The size of the ground state of the Lennard-Jones (8,6) potential, from energies alone

In the continuum in three dimensions, H = −∇² + V(r) (ħ = 1, mass ½), with V(r) = 1000(3/r⁸ − 4/r⁶). Without its wavefunction, bound the ground state's kinetic energy ⟨T⟩, ⟨r²⟩, ⟨1/r⟩, the probability P of r < 1, and the polarizability α, defined by the second-order shift −½αF² under a potential Fz. Each gap is relative to the middle of its interval.

Bounds are rounded outwards (lower ones down, upper ones up), and the least transition energy Δ is rounded down. Gaps and other percentages come from the printed numbers.

Validated node counts give −851.90952 < E < −851.90951 for the ground state, and put the lowest p level above −850.00141. So every dipole transition costs at least Δ = 1.9081. The Thomas–Reiche–Kuhn sum Σ(Eₙ − E)|⟨n|z|0⟩|² = 1 then gives ⟨r²⟩ ≤ 3/Δ ≤ 1.5723 and ⟨T⟩ ≥ 3Δ/4 ≥ 1.4310 (Bertlmann–Martin).

For any f, the ground-state energy E(δ) of H + δf is concave in δ, with slope ⟨f⟩ at 0. So ⟨f⟩ lies between (E(δ) − E)/δ and (E − E(−δ))/δ, which need only lower bounds on E(±δ) and the upper bound on E. A numerical wavefunction was used to choose the size of δ, but any δ gives valid bounds.

For f = T, which changes the mass:
δ | E(δ) above | lower | E(−δ) above | upper | gap
0.1 | −845.028 | 68.8 | −859.180 | 72.8 | 5.6%
0.02 | −850.50396 | 70.27 | −853.33055 | 71.06 | 1.1%
0.004 | −851.62718 | 70.58 | −852.19247 | 70.74 | 0.23%

For f = r², H − δf is unbounded below, which gives no upper bound:
δ | E(δ) above | lower
10 | −841.28781 | 1.06217
2 | −849.78418 | 1.06266
0.4 | −851.48441 | 1.062750

For f = 1/r:
δ | E(δ) above | lower | E(−δ) above | upper | gap
10 | −842.15960 | 0.97499 | −861.66191 | 0.97524 | 0.026%
2 | −849.95933 | 0.975090 | −853.85980 | 0.975145 | 0.0056%
0.4 | −851.51947 | 0.975100 | −852.29956 | 0.975125 | 0.0026%

For P, f is 1 inside r = 1 and 0 outside:
δ | E(δ) above | lower | E(−δ) above | upper | gap
20 | −845.4804 | 0.321 | −858.7471 | 0.342 | 6.3%
4 | −850.59153 | 0.3294 | −853.24385 | 0.3336 | 1.3%
0.8 | −851.64461 | 0.33112 | −852.17507 | 0.33195 | 0.25%

From ⟨T⟩ ≤ 70.74, Heisenberg's inequality gives ⟨r²⟩ ≥ 2.25/⟨T⟩ ≥ 0.031806, and its Coulomb version gives ⟨1/r⟩ ≤ √⟨T⟩ ≤ 8.4108. The first is exact for a Gaussian and the second for an exponential. At the uncertified true values, ⟨T⟩ ≈ 70.661, ⟨r²⟩ ≈ 1.0628 and ⟨1/r⟩ ≈ 0.97512, these two inequalities miss by 97% and 762%, while the sum rule misses ⟨r²⟩ by 48% and ⟨T⟩ by 98%.

Altogether 1.06275 ≤ ⟨r²⟩ ≤ 1.5723. Since α = 2Σ|⟨n|z|0⟩|²/(Eₙ − E), Cauchy–Schwarz with the sum rule gives α ≥ ⟨r²⟩²/4.5 ≥ 0.25 (Kirkwood), and replacing each denominator by Δ gives α ≤ 2⟨r²⟩/(3Δ) ≤ 0.55.

The same steps for other parameters, each with its own small δ:
- V = 30(3/r⁸ − 4/r⁶) has Δ = 1.4123 and 1.059 ≤ ⟨T⟩ ≤ 7.082, so 0.3177 ≤ ⟨r²⟩ ≤ 2.125, which miss the uncertified 1.5981 by 80% and 33%. Concavity gives ⟨r²⟩ ≥ 1.597, so 0.566 ≤ α ≤ 1.01.
- V = 150(3/r⁸ − 4/r⁶) has Δ = 1.7557 and 1.316 ≤ ⟨T⟩ ≤ 23.38, so 0.09623 ≤ ⟨r²⟩ ≤ 1.709, which miss the uncertified 1.1862 by 92% and 44%. Concavity gives ⟨r²⟩ ≥ 1.186, so 0.312 ≤ α ≤ 0.649.